Three-index conditions on a few orbitals: SCl₂⁺, (13e, 9o)

The model geometry is C2v, with these bond lengths in Å: each S–Cl 1.96. Angle: Cl1–S–Cl2 107°. H is the Coulomb Hamiltonian of 13 electrons in the 9 natural orbitals of a ²B₁ CASSCF/cc-pVDZ solution, with 18 inner orbitals (9 a₁, 1 a₂, 2 b₁, 6 b₂) kept full. This finite model is defined by its integrals in double precision, and its lower bounds say nothing about the continuum.

Orbitals (C2v labels; main atomic weights):
1 (b₂): nonbonding; Cl 3p 95%
2 (a₁): nonbonding; Cl 3p 51%, S 3s 43%
3 (a₂): nonbonding π; Cl 3p 99%
4 (b₁): π(S–Cl); Cl 3p 67%, S 3p 32%
5 (a₁): σ(S–Cl); S 3p 49%, Cl 3p 48%
6 (b₂): σ(S–Cl); Cl 3p 64%, S 3p 32%
7 (b₁): π*(S–Cl); S 3p 68%, Cl 3p 32%
8 (a₁): σ*(S–Cl); Cl 3p 46%, S 3p 36%
9 (b₂): σ*(S–Cl); S 3p 52%, Cl 3p 39%

The determinant Φ with occupations |222222100⟩ and unpaired spins up lies at −1316.1600 hartree. E is H's lowest doublet eigenvalue, in millihartree (mEh) from there, and −E will be called the correlation energy. On which orbitals must T1 and T2′ be imposed to mend the DQG lower bound?

Energy bounds are rounded outwards (lower ones down, upper ones up). The gaps and percentages that follow come from the printed numbers.

⟨H⟩ is linear in the one- and two-electron density matrices (the moments), so its minimum under conditions that every state obeys is a lower bound, here certified in interval arithmetic. The minimizing moments are called the optimum. With annihilators a, occupations n = a†a and their total N, ⟨B†B⟩ ≥ 0 for any linear combination B of monomials aa (D), a†a† (Q) or a†a (G). For aaa (T1) or a†aa (T2), the three-electron terms cancel in ⟨B†B + BB†⟩ ≥ 0. T2′ is ⟨B†B + CC†⟩ ≥ 0, where C is of type a†aa and B adds single annihilators to it. With S_z = S = 1/2, the sum rules are ⟨X(N↑ − 7)⟩ = ⟨X(N↓ − 6)⟩ = ⟨XS₊⟩ = 0 for X = 1 or a†a.

Full CI (473 ²B₁ functions) gives a state Ψ with the leading weights |222222100⟩ 0.939, |222211111⟩ 0.010, |222112210⟩ 0.0067, |221221210⟩ 0.0062, |222121201⟩ 0.0057, |222202120⟩ 0.0051 and occupations 1.994, 1.992, 1.986, 1.985, 1.960, 1.960, 1.027, 0.053, 0.044. Ψ proves E ≤ −62.972 and is numerically exact, so a lower bound's gap to that is its own slack. DQG gives E ≥ −67.96 in 1.8 s, a gap of 4.988 mEh, or 7.9% of the correlation energy.

Restricted to k orbitals, T1 and T2′ are matrices with one row for each operator, or C(2k,3) + 2k C(2k,2) + 2k rows. The DQG optimum, with (uncertified) occupations 1.991, 1.988, 1.982, 1.983, 1.955, 1.957, 1.036, 0.060, 0.050, violates them by over 10⁻⁵ on 2 of the 36 pairs, 22 of the 84 triples and 76 of the 126 quadruples of orbitals. An eigenvalue is the least value of a condition's mean square over B with coefficients of norm 1. Each line below adds the conditions on one of the most violated sets to DQG, or on all sets of a size at once, as separate matrices.
orbitals | rows | lowest eigenvalue | E ≥ | DQG gap closed
{3,7} | 32 | −0.00017 | −67.96 | 0%
{2,3} | 32 | −0.00004 | −67.96 | 0%
{2,5,8} | 116 | −0.0013 | −67.90 | 1.2%
{2,5,9} | 116 | −0.00080 | −67.95 | 0.2%
{2,7,8} | 116 | −0.00061 | −67.95 | 0.2%
{5,6,8,9} | 288 | −0.0035 | −67.68 | 5.6%
{2,4,7,8} | 288 | −0.0018 | −67.84 | 2.4%
{2,6,8,9} | 288 | −0.0016 | −67.83 | 2.6%
{2,5,7,8} | 288 | −0.0015 | −67.83 | 2.6%
all pairs | 1152 | – | −67.96 | 0%

Now grow the best of those quadruples, 5, 6 [σ(S–Cl)] and 8, 9 [σ*(S–Cl)], by adding each time the orbital that exposes the lowest eigenvalue. The DQG optimum violates T2′ on the set. Take B₁ = a†₉↑a₈↓a₆↓, B₂ = a†₈↑a₈↓a₅↓ and B₃ = a†₉↑a₉↓a₅↓ (braces are anticommutators).
rounded mean of | Ψ | DQG
{B₁†, B₁} = n₆↓n₈↓(1−n₉↑) + (1−n₆↓)(1−n₈↓)n₉↑ = n₉↑ + n₆↓n₈↓ − n₆↓n₉↑ − n₈↓n₉↑ | 0.0159 | 0.0169
{B₂†, B₂} = n₅↓(1−n₈↑)n₈↓ + (1−n₅↓)n₈↑(1−n₈↓) | 0.0099 | 0.0073
{B₃†, B₃} = n₅↓(1−n₉↑)n₉↓ + (1−n₅↓)n₉↑(1−n₉↓) | 0.0097 | 0.0069
{B₁†, B₂} = −[n₈↓ + (1−n₈↓)]a†₆↓a†₈↑a₉↑a₅↓ = −a†₆↓a†₈↑a₉↑a₅↓ | −0.0067 | −0.0085
{B₁†, B₃} = [(1−n₉↑) + n₉↑]a†₆↓a†₈↓a₉↓a₅↓ = a†₆↓a†₈↓a₉↓a₅↓ | 0.0098 | 0.0113
{B₂†, B₃} = [n₅↓ + (1−n₅↓)]a†₈↓a†₉↑a₉↓a₈↑ = a†₈↓a†₉↑a₉↓a₈↑ | −0.0049 | −0.0024
For B = B₁ + B₂ − B₃, the last column gives ⟨B†B + BB†⟩ = 0.0169 + 0.0073 + 0.0069 − 2×0.0085 − 2×0.0113 + 2×0.0024 = −0.0037, against 0.0123 in Ψ. With 288 rows on {5,6,8,9} (1.9 s), E ≥ −67.68: 5.6% of the DQG gap is closed.

Adding orbital 1, 2, 3, 4 or 7 would expose an eigenvalue of −0.0013, −0.0025, −0.00014, −0.00023 or −0.00036, so 2 [nonbonding] is next. The previous optimum violates T1 on the enlarged set. Take B₁ = a₆↓a₅↑a₂↓, B₂ = a₆↑a₅↓a₂↓, B₃ = a₉↑a₈↓a₂↓ and B₄ = a₉↓a₈↑a₂↓.
rounded mean of | Ψ | optimum
{B₁†, B₁} = n₂↓n₅↑n₆↓ + (1−n₂↓)(1−n₅↑)(1−n₆↓) = 1 − n₂↓ − n₅↑ − n₆↓ + n₂↓n₅↑ + n₂↓n₆↓ + n₅↑n₆↓ | 0.9622 | 0.9594
{B₂†, B₂} = n₂↓n₅↓n₆↑ + (1−n₂↓)(1−n₅↓)(1−n₆↑) | 0.9614 | 0.9583
{B₃†, B₃} = n₂↓n₈↓n₉↑ + (1−n₂↓)(1−n₈↓)(1−n₉↑) | 0.0075 | 0.0069
{B₄†, B₄} = n₂↓n₈↑n₉↓ + (1−n₂↓)(1−n₈↑)(1−n₉↓) | 0.0067 | 0.0064
{B₁†, B₂} = [n₂↓ + (1−n₂↓)]a†₅↑a†₆↓a₆↑a₅↓ = a†₅↑a†₆↓a₆↑a₅↓ | −0.0052 | −0.0058
{B₁†, B₃} = [n₂↓ + (1−n₂↓)]a†₅↑a†₆↓a₉↑a₈↓ = a†₅↑a†₆↓a₉↑a₈↓ | −0.0486 | −0.0512
{B₁†, B₄} = [n₂↓ + (1−n₂↓)]a†₅↑a†₆↓a₉↓a₈↑ = a†₅↑a†₆↓a₉↓a₈↑ | 0.0509 | 0.0519
{B₂†, B₃} = [n₂↓ + (1−n₂↓)]a†₅↓a†₆↑a₉↑a₈↓ = a†₅↓a†₆↑a₉↑a₈↓ | 0.0511 | 0.0512
{B₂†, B₄} = [n₂↓ + (1−n₂↓)]a†₅↓a†₆↑a₉↓a₈↑ = a†₅↓a†₆↑a₉↓a₈↑ | −0.0491 | −0.0548
{B₃†, B₄} = [n₂↓ + (1−n₂↓)]a†₈↓a†₉↑a₉↓a₈↑ = a†₈↓a†₉↑a₉↓a₈↑ | −0.0049 | −0.0035
For B = B₁ − B₂ + 7B₃ − 9B₄, the last column gives ⟨B†B + BB†⟩ = 0.9594 + 0.9583 + 49×0.0069 + 81×0.0064 + 2×0.0058 − 14×0.0512 − 18×0.0519 − 14×0.0512 − 18×0.0548 + 126×0.0035 = −0.1274, against 0.2658 in Ψ.
The previous optimum violates T2′ on the enlarged set. Take B₁ = a†₂↑a₈↓a₅↓ and B₂ = a†₂↑a₈↓a₂↓.
rounded mean of | Ψ | optimum
{B₁†, B₁} = (1−n₂↑)n₅↓n₈↓ + n₂↑(1−n₅↓)(1−n₈↓) = n₂↑ − n₂↑n₅↓ − n₂↑n₈↓ + n₅↓n₈↓ | 0.0074 | 0.0083
{B₂†, B₂} = (1−n₂↑)n₂↓n₈↓ + n₂↑(1−n₂↓)(1−n₈↓) | 0.0022 | 0.0006
{B₁†, B₂} = [(1−n₂↑)n₈↓ − n₂↑(1−n₈↓)]a†₅↓a₂↓ = −(n₂↑ − n₈↓)a†₅↓a₂↓ | −0.0021 | −0.0038
In the last column the cross term's size exceeds the Cauchy–Schwarz limit √(0.0083×0.0006) = 0.0022. For B = B₁ + 2B₂, ⟨B†B + BB†⟩ = 0.0083 + 4×0.0006 − 4×0.0038 = −0.0045, against 0.0078 in Ψ. With 580 rows on {2,5,6,8,9} (2.3 s), E ≥ −66.85: 22% of the DQG gap is closed.

Adding orbital 1, 3, 4 or 7 would expose an eigenvalue of −0.0024, −0.00031, −0.00020 or −0.00085, so 1 [nonbonding] is next. The previous optimum violates T1 on the enlarged set. Take B₁ = a₉↓a₂↓a₁↓, B₂ = a₉↓a₅↓a₁↓, B₃ = a₉↓a₆↓a₂↓ and B₄ = a₉↓a₆↓a₅↓.
rounded mean of | Ψ | optimum
{B₁†, B₁} = n₁↓n₂↓n₉↓ + (1−n₁↓)(1−n₂↓)(1−n₉↓) = 1 − n₁↓ − n₂↓ − n₉↓ + n₁↓n₂↓ + n₁↓n₉↓ + n₂↓n₉↓ | 0.01651 | 0.01798
{B₂†, B₂} = n₁↓n₅↓n₉↓ + (1−n₁↓)(1−n₅↓)(1−n₉↓) | 0.01175 | 0.01166
{B₃†, B₃} = n₂↓n₆↓n₉↓ + (1−n₂↓)(1−n₆↓)(1−n₉↓) | 0.00873 | 0.00765
{B₄†, B₄} = n₅↓n₆↓n₉↓ + (1−n₅↓)(1−n₆↓)(1−n₉↓) | 0.00325 | 0.00264
{B₁†, B₂} = [n₁↓n₉↓ − (1−n₁↓)(1−n₉↓)]a†₂↓a₅↓ = −(1 − n₁↓ − n₉↓)a†₂↓a₅↓ | 0.00266 | 0.00287
{B₁†, B₃} = −[n₂↓n₉↓ − (1−n₂↓)(1−n₉↓)]a†₁↓a₆↓ = (1 − n₂↓ − n₉↓)a†₁↓a₆↓ | −0.00286 | −0.00362
{B₁†, B₄} = [n₉↓ + (1−n₉↓)]a†₁↓a†₂↓a₆↓a₅↓ = a†₁↓a†₂↓a₆↓a₅↓ | 0.00004 | 0.00098
{B₂†, B₃} = [n₉↓ + (1−n₉↓)]a†₁↓a†₅↓a₆↓a₂↓ = a†₁↓a†₅↓a₆↓a₂↓ | 0.00052 | 0.00069
{B₂†, B₄} = −[n₅↓n₉↓ − (1−n₅↓)(1−n₉↓)]a†₁↓a₆↓ = (1 − n₅↓ − n₉↓)a†₁↓a₆↓ | −0.00275 | −0.00343
{B₃†, B₄} = [n₆↓n₉↓ − (1−n₆↓)(1−n₉↓)]a†₂↓a₅↓ = −(1 − n₆↓ − n₉↓)a†₂↓a₅↓ | 0.00274 | 0.00290
For B = B₁ − 2B₂ + 2B₃ − 5B₄, the last column gives ⟨B†B + BB†⟩ = 0.01798 + 4×0.01166 + 4×0.00765 + 25×0.00264 − 4×0.00287 − 4×0.00362 − 10×0.00098 − 8×0.00069 − 20×0.00343 − 20×0.00290 = −0.00666, against 0.04324 in Ψ.
The previous optimum violates T2′ on the enlarged set. Take B₁ = n₂↓a₁↓, B₂ = a†₅↓a₈↓a₁↓, B₃ = a†₂↓a₈↓a₆↓ and B₄ = a†₂↓a₈↓a₁↓.
rounded mean of | Ψ | optimum
{B₁†, B₁} = n₁↓n₂↓ + (1−n₁↓)n₂↓ = n₂↓ | 0.99553 | 0.99460
{B₂†, B₂} = n₁↓(1−n₅↓)n₈↓ + (1−n₁↓)n₅↓(1−n₈↓) | 0.01271 | 0.01457
{B₃†, B₃} = (1−n₂↓)n₆↓n₈↓ + n₂↓(1−n₆↓)(1−n₈↓) | 0.01099 | 0.01144
{B₄†, B₄} = n₁↓(1−n₂↓)n₈↓ + (1−n₁↓)n₂↓(1−n₈↓) | 0.00289 | 0.00179
{B₁†, B₂} = [n₁↓n₂↓ + (1−n₁↓)n₂↓]a†₅↓a₈↓ = n₂↓a†₅↓a₈↓ | −0.00803 | −0.00824
{B₁†, B₃} = a†₁↓a†₂↓a₂↓a†₂↓a₈↓a₆↓ = a†₁↓a†₂↓a₈↓a₆↓ | 0.00007 | −0.00009
{B₁†, B₄} = n₁↓a†₂↓a₈↓ | −0.01349 | −0.01748
{B₂†, B₃} = [n₈↓ + (1−n₈↓)]a†₁↓a†₂↓a₆↓a₅↓ = a†₁↓a†₂↓a₆↓a₅↓ | 0.00004 | 0.00098
{B₂†, B₄} = −[n₁↓n₈↓ − (1−n₁↓)(1−n₈↓)]a†₂↓a₅↓ = (1 − n₁↓ − n₈↓)a†₂↓a₅↓ | 0.00240 | 0.00288
{B₃†, B₄} = [(1−n₂↓)n₈↓ − n₂↓(1−n₈↓)]a†₆↓a₁↓ = −(n₂↓ − n₈↓)a†₆↓a₁↓ | −0.00275 | −0.00341
For B = B₁ − 9B₂ + 13B₃ + 42B₄, the last column gives ⟨B†B + BB†⟩ = 0.99460 + 81×0.01457 + 169×0.01144 + 1764×0.00179 + 18×0.00824 − 26×0.00009 − 84×0.01748 − 234×0.00098 − 756×0.00288 − 1092×0.00341 = −0.18697, against 3.16675 in Ψ. With 1,024 rows on {1,2,5,6,8,9} (4.1 s), E ≥ −65.98: 40% of the DQG gap is closed.

Adding orbital 3, 4 or 7 would expose an eigenvalue of −0.00029, −0.00049 or −0.00071, so 7 [π*(S–Cl)] is next. The previous optimum violates T2′ on the enlarged set. Take B₁ = a†₇↑a₉↓a₈↓, B₂ = a†₇↑a₆↓a₅↓ and B₃ = a†₇↑a₆↓a₂↓.
rounded mean of | Ψ | optimum
{B₁†, B₁} = (1−n₇↑)n₈↓n₉↓ + n₇↑(1−n₈↓)(1−n₉↓) = n₇↑ − n₇↑n₈↓ − n₇↑n₉↓ + n₈↓n₉↓ | 0.95488 | 0.95307
{B₂†, B₂} = n₅↓n₆↓(1−n₇↑) + (1−n₅↓)(1−n₆↓)n₇↑ | 0.00119 | 0.00130
{B₃†, B₃} = n₂↓n₆↓(1−n₇↑) + (1−n₂↓)(1−n₆↓)n₇↑ | 0.00082 | 0.00056
{B₁†, B₂} = [(1−n₇↑) + n₇↑]a†₈↓a†₉↓a₆↓a₅↓ = a†₈↓a†₉↓a₆↓a₅↓ | 0.00305 | 0.00178
{B₁†, B₃} = [(1−n₇↑) + n₇↑]a†₈↓a†₉↓a₆↓a₂↓ = a†₈↓a†₉↓a₆↓a₂↓ | 0.02062 | 0.02213
{B₂†, B₃} = [n₆↓(1−n₇↑) − (1−n₆↓)n₇↑]a†₅↓a₂↓ = (n₆↓ − n₇↑)a†₅↓a₂↓ | −0.00029 | −0.00046
For B = B₁ − 11B₂ − 32B₃, the last column gives ⟨B†B + BB†⟩ = 0.95307 + 121×0.00130 + 1024×0.00056 − 22×0.00178 − 64×0.02213 − 704×0.00046 = −0.09551, against 0.34761 in Ψ. With 1,652 rows on {1,2,5,6,7,8,9} (5.5 s), E ≥ −65.75: 44% of the DQG gap is closed.

Adding orbital 3 or 4 would expose an eigenvalue of −0.0020 or −0.0019, so 3 [nonbonding π] is next. With 2,496 rows on {1,2,3,5,6,7,8,9} (11 s), E ≥ −65.24: 55% of the DQG gap is closed.

Orbital 4 [π(S–Cl)] comes last. With 3,588 rows on {1,2,3,4,5,6,7,8,9} (20 s), E ≥ −63.307: 93% of the DQG gap is closed, and 0.335 mEh (0.53% of the correlation energy) is left.

So 8 of the 9 orbitals, with 70% of the rows, bring 58% of what all 9 gain.